Band bottom of a hexagonal array of quantum dots with space group P3̄m1

A particle in the infinite continuum has H = −∇²/(4π²) + V. The cell is spanned by two unit vectors 120° apart and a perpendicular one of length 0.8. With centres in fractional coordinates, V = −0.3 in balls of radius 0.23 centred at (1/3, 2/3, 0.2) and (2/3, 1/3, 0.8); and V = 0 elsewhere. Bound its least energy E₀.

Bounds are rounded outwards (lower ones down, upper ones up), and each term in a sum's upper bound is rounded up. Percentage widths come from the printed numbers.

The balls fill f = 2×(4π/3)×0.23³/(0.8×√3/2) ≈ 0.147123 of the cell. So ⟨V⟩ ≈ −0.044137, its variance is σ² ≈ 0.011293, and −0.3 ≤ E₀ ≤ −0.04413. Wave vectors are listed in the reciprocal basis, so exp(2πi G·r) is periodic for integers G = (h, j, l), and |G|² = (4/3)[h² + hj + j² + 1.171875l²]. The ground state is periodic, and every wave but the constant has kinetic energy t = |G|² ≥ 4/3. Temple's bound is ⟨V⟩ − σ²/(4/3 − 0.3 − ⟨V⟩) ≥ −0.0547. Capping all those t at 4/3 lowers H to 4/3 + V minus 4/3 times the projector on the constant. So E is a lower bound if 4/3 + V − E is positive, with harmonic mean at least 4/3. At E = −0.05412 that mean is 1/(0.147123/(4/3 − 0.24588) + 0.852877/(4/3 + 0.05412)) ≈ 1.333337.

The Fourier coefficients are V(G) = V f F S, where F = 3(sin x − x cos x)/x³ at x = 2π|G| × radius, and S is the mean of exp(−2πi G·r) over the centres. Let w sum |V(G)|² over a set of equivalent G, so that by Parseval the w total σ². Off the constant, H ≥ t − 0.3, so by the Schur complement any E below 31/30 with Σ w/(t − 0.3 − E) ≤ ⟨V⟩ − E is a lower bound. Try E = −0.04842, with F and w calculated from unrounded values:

G | count | t | x | F | S | w | w/(t − 0.25158) ≤
(1, 0, 0) | 6 | 4/3 | 1.67 | 0.748 | −0.5 | 0.001634 | 0.001511
(0, 0, 1) | 2 | 1.5625 | 1.81 | 0.710 | 0.309 | 0.000187 | 0.000143
(1, 0, 1) | 6 | 139/48 | 2.46 | 0.512 | −0.978 | 0.002934 | 0.001110
(0, 1, 1) | 6 | 139/48 | 2.46 | 0.512 | 0.669 | 0.001373 | 0.000520
(1, 1, 0) | 6 | 4 | 2.89 | 0.379 | 1 | 0.001677 | 0.000448
(2, 0, 0) | 6 | 16/3 | 3.34 | 0.248 | −0.5 | 0.000180 | 0.000036
(1, 1, 1) | 12 | 5.5625 | 3.41 | 0.229 | 0.309 | 0.000117 | 0.000023
(0, 0, 2) | 2 | 6.25 | 3.61 | 0.176 | −0.809 | 7.89×10⁻⁵ | 0.000014

The remaining 0.003112, or 28% of σ², has t ≥ 331/48 and adds at most 0.000469. The total, 0.004274, is under ⟨V⟩ − E ≥ 0.004283, so E₀ ≥ −0.04842, which beats −0.05412.

In real space, cut out a ball of radius 0.33 around each dot, with a free (Neumann) wall, which can only lower the energy. These don't overlap, and H ≥ 0 between them. At E = −0.10481 the radial solution sin(qr)/r has q ≈ 2.7759, no node, and u′/u ≈ −0.607 at r = 0.23. The outer solution, with decay rate 2.034 and no slope at the wall, has the lower value −0.608 there. Joined, they make a positive u with Hu ≥ Eu, so E₀ ≥ −0.10481, which is no better than −0.04842.

Now keep all waves below t = Λ, and write [g] for a function's matrix in them. Schur's bound subtracts ([V²] − [V]²)/(Λ − 0.3 − E) from [V]. Capping the kinetic energy at Λ replaces [V] by [1/(Λ + V − E)]⁻¹ − Λ + E, since a positive g is at least [1/g]⁻¹. Either way, E is a lower bound if t plus that matrix has no eigenvalue below E.

waves | Λ | Ritz (upper) | Schur | capped | width/(⟨V⟩ − E₀) | time
1 | 4/3 | −0.0441 | −0.0546 | −0.0542 | 275% | 4 ms
21 | 4 | −0.0471 | −0.0487 | −0.0486 | 41% | 6 ms
47 | 6.90 | −0.04766 | −0.04819 | −0.04818 | 14% | 9 ms
149 | 14.1 | −0.04774 | −0.04796 | −0.04795 | 5.7% | 37 ms
393 | 26.9 | −0.047804 | −0.047872 | −0.047872 | 1.8% | 0.2 s
977 | 148/3 | −0.047816 | −0.047844 | −0.047844 | 0.76% | 2.6 s

So −0.047844 ≤ E₀ ≤ −0.047816. The table's percentages take ⟨V⟩ − E₀ as 0.003679. From 149 waves on, the width falls about as Λ^−1.6. The Ritz state has kinetic energy 0.0039, and 17% of its weight in the balls, which fill 15%.

Second-order perturbation theory has Σw/t ≈ 0.001226 + 0.000120 + 0.001013 + 0.000474 + 0.000419 + 0.000034 + 0.000021 + 0.000013, plus at most 0.000452. Its energy, in [−0.04791, −0.04745], isn't placed on either side of E₀ by these bounds.

At other strengths:

V scaled by | ⟨V⟩ | capped, one wave | E₀ from 393 waves
−1 | 0.04414 | 0.03686 | [0.040855, 0.040912]
0.25 | −0.01103 | −0.01159 | [−0.011257, −0.011252]
1 | −0.04414 | −0.05412 | [−0.047872, −0.047804]
4 | −0.17655 | −0.42307 | [−0.2493, −0.2478]